The order of the low levels of two electrons on charges 3/2, 3/2 and 1/2 (line, R = 2.5 bohr)

Two electrons move in the continuum around fixed point charges: X(1), X(2) and X(3) lie on a line in that order, with spacing R, where R = 2.5. In atomic units Ĥ = h₁ + h₂ + 1/r₁₂, with h = −∇²/2 − (3/2)/r_X(1) − (3/2)/r_X(2) − (1/2)/r_X(3). Energies omit the Coulomb energy among the centres, (3/4)/2.5 + (9/4)/2.5 + (3/4)/5 = 1.35. The point group is C∞v, of whose rotations about the z axis only multiples of 45° are used to sort the states. Levels are numbered 1¹Σ⁺, 2¹Σ⁺, … in each sector. How much of their order can be proved?

Bounds are rounded outwards (lower ones down, upper ones up). Gaps come from the printed numbers.

The states of h below −0.318 are counted by the eigenvalues above 1 of its Birman–Schwinger kernel. Expanding that in 1518 Sturmians, with a bound on the rest, shows that eigenvalue number 28 is at most 0.973, so there are only 27: 9×σ + 5×π + 3×δ + φ. Gaussian orbitals |i⟩ approximate those, and 2×π + 4×σ more allow for correlation. Bounds on their residuals prove h ≥ Σ eᵢ|i⟩⟨i| − 0.318(1 − P), where P projects on all 35. These are the main ones used below, with their radius about the centre of charge, their mean inverse distance from each kind of centre (which shows where they sit) and their e:

orbital | √⟨r²⟩ | ⟨1/r_X(1)⟩ | ⟨1/r_X(2)⟩ | ⟨1/r_X(3)⟩ | e
1σ | 1.47 | 0.76 | 1.14 | 0.32 | −1.9986
2σ | 1.90 | 1.19 | 0.83 | 0.28 | −1.7208
1π | 2.55 | 0.42 | 0.47 | 0.27 | −0.9374
3σ | 3.18 | 0.30 | 0.50 | 0.69 | −0.9117
4σ | 3.2 | 0.44 | 0.45 | 0.24 | −0.7631
5σ | 4.1 | 0.45 | 0.33 | 0.22 | −0.6790
2π | 3.5 | 0.36 | 0.35 | 0.29 | −0.6555

Without repulsion a configuration has its bare energy, the sum of its e. A state with an electron outside P is only known to lie above −1.9986 − 0.318 = −2.3166, a ceiling on every bound from these orbitals. Bazley's projection restores part of the repulsion: by Cauchy–Schwarz, 1/r₁₂ is at least the operator that is (Q r₁₂ Q)⁻¹ on a set Q of configurations and 0 elsewhere, so that replacement lowers every level. Here Q holds all 1225 products, and the true Ĥ in the same space gives upper bounds (21 s). Each gap is relative to the level's distance below the one-electron ion at −1.997.

level | leading configuration (uncertified) | its bare energy | lower | upper | gap
1¹Σ⁺ | (1σ)² 80% | −1.9986 − 1.9986 = −3.9972 | −3.437 | −3.421 | 1.1%
1³Σ⁺ | 1σ 2σ 99% | −1.9986 − 1.7208 = −3.7194 | −3.329 | −3.321 | 0.60%
2¹Σ⁺ | 1σ 2σ 75% | −1.9986 − 1.7208 = −3.7194 | −2.973 | −2.916 | 6.2%
3¹Σ⁺ | (2σ)² 69% | −1.7208 − 1.7208 = −3.4416 | −2.784 | −2.735 | 6.6%
2³Σ⁺ | 1σ 3σ 88% | −1.9986 − 0.9117 = −2.9103 | −2.600 | −2.592 | 1.3%
1³Π | 1σ 1π 93% | −1.9986 − 0.9374 = −2.9360 | −2.567 | −2.558 | 1.6%
4¹Σ⁺ | 1σ 3σ 73% | −1.9986 − 0.9117 = −2.9103 | −2.564 | −2.546 | 3.3%
1¹Π | 1σ 1π 86% | −1.9986 − 0.9374 = −2.9360 | −2.531 | −2.515 | 3.1%
3³Σ⁺ | 1σ 4σ 66% | −1.9986 − 0.7631 = −2.7617 | −2.452 | −2.445 | 1.6%
5¹Σ⁺ | 1σ 4σ 43% | −1.9986 − 0.7631 = −2.7617 | −2.435 | −2.421 | 3.3%
4³Σ⁺ | 1σ 5σ 60% | −1.9986 − 0.6790 = −2.6776 | −2.397 | −2.387 | 2.6%
2¹Π | 1σ 2π 69% | −1.9986 − 0.6555 = −2.6541 | −2.386 | −2.378 | 2.1%

The same calculation puts every other level at −2.377 or above, so exactly 5·1 + 2·2 + 4·3 + 1·6 = 27 states lie lower, counting each level's spin and spatial degeneracy. The proved order is 1¹Σ⁺ < 1³Σ⁺ < 2¹Σ⁺ < 3¹Σ⁺ < 2³Σ⁺ < {1³Π, 4¹Σ⁺} < 1¹Π < 3³Σ⁺ < 5¹Σ⁺ < 4³Σ⁺ < 2¹Π, with overlapping enclosures in braces. Repulsion puts 4¹Σ⁺ below 1¹Π, although 1σ 3σ starts 0.0257 above 1σ 1π.

Separate Temple–Lehmann bounds with correlated Gaussians narrow 1¹Σ⁺ to [−3.4229057, −3.4228855], 1³Σ⁺ to [−3.32239508, −3.32238977] and 1³Π to [−2.560728, −2.560403].

Where one configuration makes up at least half of both a triplet and a singlet of the same symmetry, the best of these enclosures test Hund's rule. The means are those of the pure configuration in each spin:

configuration | levels | ⟨r₁₂⟩ | ⟨1/r₁₂⟩ | singlet − triplet | lower level
1σ 2σ | 1³Σ⁺, 2¹Σ⁺ | 2.73, 1.53 | 0.407, 0.912 | [0.34938977, 0.40639508] | triplet
1σ 3σ | 2³Σ⁺, 4¹Σ⁺ | 3.33, 3.23 | 0.360, 0.437 | [0.028, 0.054] | triplet
1σ 1π | 1³Π, 1¹Π | 2.86, 2.59 | 0.409, 0.496 | [0.029403, 0.045728] | triplet